Building a superpotential for a linear potential with an exponential centre in two dimensions, one function at a time

In the continuum in two dimensions, H = −∇² + V(r) (ħ = 1, mass ½), with V(r) = r − 2e^(−3r). Bound the lowest level E with m = 0 and with |m| = 2 by factorizing H. Errors are relative to the kinetic energy.

Bounds are rounded outwards (lower ones down, upper ones up). Errors come from the printed numbers, unless stated otherwise.

For m = 0 and any φ(r), let A = d/dr − 1/(2r) + φ. On reduced radial functions H = A†A + L, where L = V + φ′ + φ/r − φ², so E ≥ inf L (Barta), as A†A ≥ 0. If the solution of Au = 0 has a finite norm and energy, it gives the upper bound ⟨L⟩. Maximizing inf L is a convex problem. Of 32 candidate terms, each step adds the one that does best and can be rounded and proved in interval arithmetic, with near ties going to the shorter formula. A few of the others, picked by rank, are compared with it, using unrounded and uncertified optima. The tables give each step's bounds, L at a few radii, and the time to round and prove the lower bound. Errors are measured from the middle of the node count's interval.

1. Alone, √r leaves an error of 8.2%. Using √(0.2 + r) instead would make it 2.5 times as large, and using r/√(0.25 + r²) instead would make it 5.0 times as large. With φ = 0.83√r, L = 1.245/√r + 0.3111r − 2e^(−3r) ≥ 1.455, tightest at r ≈ 1.2. Here u = √r exp(−83r^(3/2)/150).
2. Adding r/(0.04 + r²) removes 55% of the error. That gain would be 59% as large with r e^(−5r), 2.4% with 1/(2 + r) and under 1% with 1/√r. With φ = 0.83√r − 0.023r/(0.04 + r²), L = 1.245/√r + 0.3111r − 0.046/(0.04 + r²) + 0.03818r^(3/2)/(0.04 + r²) + 0.045471r²/(0.04 + r²)² − 2e^(−3r) ≥ 1.487, tightest at r ≈ 0.31 and 1.3. Here u = √r (0.04 + r²)^(0.0115) exp(−83r^(3/2)/150).
3. Adding r e^(−0.25r²) removes 46% of the error. That gain would be 91% as large with r e^(−0.5r), 1.5% with e^(−5r) and under 1% with 1/√r. With φ = 0.89√r − 0.0295r/(0.04 + r²) − 0.062r e^(−0.25r²), φ′ = 0.445/√r + 0.7375(1 + 5r)(5r − 1)/(1 + 25r²)² + 0.031(r² − 2)e^(−0.25r²) and L ≥ 1.499, tightest at r ≈ 0.21, 1.1 and 2.8.

A validated node count gives 1.512859 < E < 1.512860, with a kinetic energy near 0.702.
step | lower | error | upper | error | L(0.08) | L(0.44) | L(0.96) | L(1.7) | L(3) | time
1 | 1.455 | 8.2% | 1.5148 | 0.28% | 2.853 | 1.480 | 1.457 | 1.472 | 1.652 | 10 ms
2 | 1.487 | 3.7% | 1.51337 | 0.073% | 2.016 | 1.492 | 1.492 | 1.500 | 1.674 | 30 ms
3 | 1.499 | 2.0% | 1.51310 | 0.034% | 1.969 | 1.504 | 1.499 | 1.502 | 1.500 | 60 ms

Refitting without one term multiplies the final unrounded error by 16 (√r), 4.0 (r/(0.04 + r²)) and 1.8 (r e^(−0.25r²)). At step 2 the dual optimum (uncertified), the lowest-energy distribution that these terms can't rule out, puts probabilities 0.226 and 0.774 at r ≈ 0.266 and 1.27. Its ⟨r⟩ ≈ 1.04 and ⟨V⟩ ≈ 0.805 compare with the true 1.06 and 0.811.

For |m| = 2, L = V + φ′ + 5φ/r − φ².

1. Alone, √r leaves an error of 8.6%. Using √(0.5 + r) instead would make it 1.4 times as large, and using r/√(0.25 + r²) instead would make it 3.1 times as large. With φ = 0.7√r, L = 3.85/√r + 0.51r − 2e^(−3r) ≥ 3.7, tightest at r ≈ 2.4. Here u = r^(5/2) exp(−7r^(3/2)/15).
2. Adding r/(100 + r²) removes 98% of the error. That gain would be 98% as large with r e^(−0.01r²). With φ = 0.29√r + 27.51r/(100 + r²), L = 1.595/√r + 0.9159r + 165.06/(100 + r²) − 15.9558r^(3/2)/(100 + r²) − 811.8201r²/(100 + r²)² − 2e^(−3r) ≥ 3.8068, tightest at r ≈ 1.5 and 3.1. Here u = r^(5/2) (100 + r²)^(−13.755) exp(−29r^(3/2)/150).
3. Adding r e^(−0.01r²) removes 56% of the error. That gain would be 46% as large with r/√(100 + r²). With φ = 0.296√r + 63r/(100 + r²) − 0.3588r e^(−0.01r²), φ′ = 0.148/√r − 63(10 + r)(r − 10)/(100 + r²)² + 0.007176(r² − 50)e^(−0.01r²) and L ≥ 3.8083, tightest at r ≈ 1.8 and 3.4.

A validated node count gives 3.80949567 < E < 3.80949568, with a kinetic energy near 1.28.
step | lower | error | upper | error | L(0.8) | L(1.7) | L(2.5) | L(3.4) | L(5) | time
1 | 3.7 | 8.6% | 3.8164 | 0.54% | 4.53 | 3.81 | 3.71 | 3.82 | 4.27 | 7 ms
2 | 3.8068 | 0.21% | 3.809559 | 0.0049% | 3.8099 | 3.8070 | 3.8079 | 3.8078 | 3.8872 | 30 ms
3 | 3.8083 | 0.093% | 3.8094989 | 0.00025% | 3.8215 | 3.8085 | 3.8091 | 3.8083 | 3.8284 | 50 ms

At step 3 the dual optimum (uncertified), the lowest-energy distribution that these terms can't rule out, puts probabilities 0.565 and 0.435 at r ≈ 1.81 and 3.46. Its ⟨r⟩ ≈ 2.53 and ⟨V⟩ ≈ 2.52 compare with the true 2.53 and 2.53.

These factorizations alone put the excitation energy between 2.295 and 2.311.